A one-dimensional cluster ABC with contact forces

The real line holds one particle A of mass 5, one particle B of mass 9 and one particle C of mass 1. H = Σpᵢ²/2mᵢ + Σgᵢⱼδ(xᵢ − xⱼ) over three pairs (ħ = 1), where g(AB) = 0, g(AC) = −1 and g(BC) = −3. Is ABC stable, and where is the bottom E of its spectrum?

Decimal bounds, including those on the margin of stability, are rounded outwards (lower ones down, upper ones up). Percentages come from the printed bounds.

A pair of reduced mass μ has the cusp exp(−κ|x|), with κ = −μg: κ(AB) = 0 × 45/14 = 0, κ(AC) = 1 × 5/6 = 5/6 and κ(BC) = 3 × 9/10 = 27/10. So AC is bound at −½ × 5/6 × 1 = −5/12 and BC is bound at −½ × 27/10 × 3 = −81/20.

Hall–Post: the internal kinetic energy is the sum of the pairs' relative ones with weights (mᵢ + mⱼ)/15, and each weight divides that pair's energy. That gives E ≥ −(5/12)/(2/5) − (81/20)/(2/3) = −427/60 ≥ −7.1167.

Barta: E is at least the least Hψ/ψ of any positive ψ. The product ψ of the three cusps cancels every δ, and decays in each gap at the rate a = Σκ of the pairs spanning it. With vᵢ = −∂ᵢ ln ψ/mᵢ, the three orderings up to reflection have
ordering | a | v | Hψ/ψ = −Σ½mv² | probability
ABC | 5/6, 53/15 | −1/6, −3/10, 53/15 | −5/72 − 81/200 − 2809/450 = −403/60 | 81/212
ACB | 5/6, 27/10 | −1/6, −28/15, 3/10 | −5/72 − 392/225 − 81/200 = −133/60 | 1/2
BAC | 27/10, 53/15 | −3/10, −1/6, 53/15 | −81/200 − 5/72 − 2809/450 = −403/60 | 25/212
The least value, in ABC and BAC, proves E ≥ −403/60 ≥ −6.7167. The probabilities go as 1/Πa, and averaging gives E ≤ −67/15 ≤ −4.4666.

The v need not be a gradient. Squaring ∂ᵢ + mᵢvᵢ proves E ≥ −max Σ½mv² whenever the separation speeds of two neighbours, before and after their exchange, add up to at least −2g: 0 for AB, 2 for AC and 6 for BC. The optimum rounds to this, with v reversed and negated in mirror images.
ordering | v | Σ½mv²
ABC | −0.24, −0.21, 3.1 | 5.14745
ACB | −0.72, −2.06, 0.63 | 5.20385
BAC | −0.21, −0.24, 3.1 | 5.14745
In ABC, for instance, AB has 0.03 − 0.03 = 0 with BAC and BC has 3.31 + 2.69 = 6 with ACB. Hence E ≥ −5.20385.

For an upper bound, let the rate in a gap depend freely on the two groups that it separates: a = 1.8 for A–BC, 3.8 for B–AC and 3.2 for C–AB.
ordering | probability, rounded to sum to 1 | v | Σ½mv² | contacts Σga
ABC | 0.4318 | −0.36, −7/45, 3.2 | 5.553 | −9.6
ACB | 0.3636 | −0.36, −2, 19/45 | 3.126 | −1.8 − 11.4 = −13.2
BAC | 0.2046 | −19/45, 0.12, 3.2 | 5.958 | −3.2
The unrounded entries give E ≤ −4.8466, and sums of 3, 8 and 24 such functions give −4.8953, −4.9140 and −4.9204 (0.47 s).

Against E ≤ −4.9204, relative gaps are 45% for Hall–Post, 37% for Barta and 4.9% for the unrounded v, whose bound is −5.1617 (5 ms). Uncertified, the optimum's multipliers (and the trial state) give probability 0.458 (0.440) to ABC, 0.252 (0.335) to ACB and 0.290 (0.225) to BAC, while ⟨δ⟩ is 1.10 (1.50) for AB, 1.80 (1.45) for AC and 2.84 (2.80) for BC.

Thresholds are −81/20 for A + BC, −5/12 for B + AC and 0 for C + AB. So ABC is stable, by at least 0.8704 and at most 1.1117, against A + BC.